A donor with three different masses

The masses along x, y and z are 1, 2.5 and 10. In effective atomic units H = ½p_x² + 0.2p_y² + 0.05p_z² − 1/r. Enclose E, the second level with even parity under x → −x, even parity under y → −y and even parity under z → −z, in the 3D continuum.

Bounds are rounded outwards (lower ones down, upper ones up). Gaps and percentages come from the printed numbers.

Lowering every inverse mass to 0.1 leaves a Coulomb level with n = 2, so E ≥ −1/(2·0.1·2²) ≥ −1.2500.

To prove E ≥ ε, show that H − ε has at most one negative eigenvalue. For a share t of the kinetic energy, write H − ε = [t(p² + λ²)/2 − 1/r] + W. The bracket is diagonal in the Sturmians, which are Coulomb functions with the common exponent λ and ⟨1/r⟩ = 1. Its entries are tλn − 1, with n = radial nodes + ℓ + 1, so only the first few are negative. W is a sum of squares ‖Xψ‖². Projecting each Xψ on a few Sturmians can only lower it, and leaves a finite matrix (Bazley–Fox).

Take t = 0.1, λ = 3.7 and ε = −0.6846, so that W = 0.45p_x² + 0.15p_y² + 0.0001. Drop the last term, which is positive. Let c₁ to c₈ be ψ's coefficients on (nℓ, abs(m)) = (1s, 0), (2s, 0), (3s, 0), (3d, 2), (3d, 0), (4s, 0), (4d, 2), (4d, 0). The bracket is nonnegative on all others, and on these it gives
  −0.63c₁² − 0.26c₂² + 0.11c₃² + 0.11c₄² + 0.11c₅² + 0.48c₆² + 0.48c₇² + 0.48c₈².
Projected on n ≤ 3, the term in p_x² adds
  0.4995(c₁ + (√2/3)c₂ − (√3/3)c₃ − √2 c₄ + (√6/3)c₅ − (1/3)c₆ − (√3/3)c₇ + (1/3)c₈)²
  + 0.5550(c₂ − (√2/2)c₆ − (√6/2)c₇ + (√2/2)c₈)².
The term in p_y² adds
  0.1665(c₁ + (√2/3)c₂ − (√3/3)c₃ + √2 c₄ + (√6/3)c₅ − (1/3)c₆ + (√3/3)c₇ + (1/3)c₈)²
  + 0.1850(c₂ − (√2/2)c₆ + (√6/2)c₇ + (√2/2)c₈)².
The sum has the diagonal 0.0360, 0.628, 0.332, 1.44, 0.554, 0.924, 1.81, 0.924. Eliminating c₈ down to c₁ gives the pivots 0.924, 1.65, 0.686, 0.504, 1.06, 0.151, 0.013, −0.567. With only one negative pivot, E ≥ −0.6846.

Now every square is projected on n ≤ N + 1 and ℓ ≤ max ℓ + 1. The upper bound is Rayleigh–Ritz's on n ≤ N, with its own λ, and both are checked in interval arithmetic.
N | max ℓ | functions | λ | t | lower | upper | gap/binding | seconds, given λ
2 | 1 | 2 | 4 | 0.089 | −0.74 | −0.25 | 1.3 | 0.06
3 | 2 | 5 | 3.5 | 0.099 | −0.66 | −0.286 | 0.97 | 0.04
5 | 4 | 14 | 3 | 0.099 | −0.468 | −0.353 | 0.30 | 0.03
7 | 6 | 30 | 3 | 0.091 | −0.412 | −0.375 | 0.096 | 0.04
10 | 9 | 70 | 4 | 0.048 | −0.3922 | −0.3837 | 0.022 | 0.06
14 | 10 | 154 | 4 | 0.048 | −0.3877 | −0.38552 | 0.0056 | 0.1
20 | 12 | 336 | 5 | 0.03 | −0.38642 | −0.38589 | 0.0014 | 0.3
28 | 15 | 672 | 6 | 0.021 | −0.38611 | −0.38597 | 3.6e-4 | 2
λ and t are only roughly tuned in each row, so a row can do worse than an earlier bound. The binding energy obeys 0.38597 ≤ −E ≤ 0.38611, and relative gaps use its lower end. The earlier lower bounds fall short of the best upper one by 224% (heaviest mass) and 77% (the worked projection).

At N = 14 and ε = −0.3877, W = 0.476p_x² + 0.176p_y² + 0.026p_z² + 0.0037. Without the term in p_x², the bound is −1.06; without p_y², the bound is −0.77; without p_z², the bound is −0.53.

Keeping only the lowest angular momenta, at N = 14 and the same λ, with t searched afresh:
max ℓ | its weight in ψ at N = 28 (uncertified) | lower | upper
0 | 0.8129 | −0.63 | −0.24
2 | 0.1408 | −0.466 | −0.336
4 | 0.0358 | −0.405 | −0.370
6 | 0.0082 | −0.3912 | −0.3818
8 | 0.0018 | −0.3883 | −0.3848

The best Ritz function's moments (uncertified) are ⟨1/r⟩ ≈ 0.772, ⟨x²⟩ ≈ 1.93, ⟨y²⟩ ≈ 1.17, ⟨z²⟩ ≈ 1.16, ⟨p_x²⟩ ≈ 0.258, ⟨p_y²⟩ ≈ 0.529 and ⟨p_z²⟩ ≈ 3.02.

Other levels, bounded the same way:
sector | level | lower | upper | level − E ≥ | ≤
even in x, even in y, odd in z | 1 | −0.50595 | −0.50591 | −0.11998 | −0.11980
even in x, odd in y, even in z | 1 | −0.31296 | −0.31293 | 0.07301 | 0.07318
even in x, odd in y, odd in z | 1 | −0.19134 | −0.19132 | 0.19463 | 0.19479
even in x, even in y, even in z | 1 | −1.29417 | −1.29391 | −0.90820 | −0.90780

Varying the mass along z:
mass along z | binding at least | at most
3 | 0.24626 | 0.24642
7 | 0.33596 | 0.33616
10 | 0.38597 | 0.38611
14 | 0.44004 | 0.44083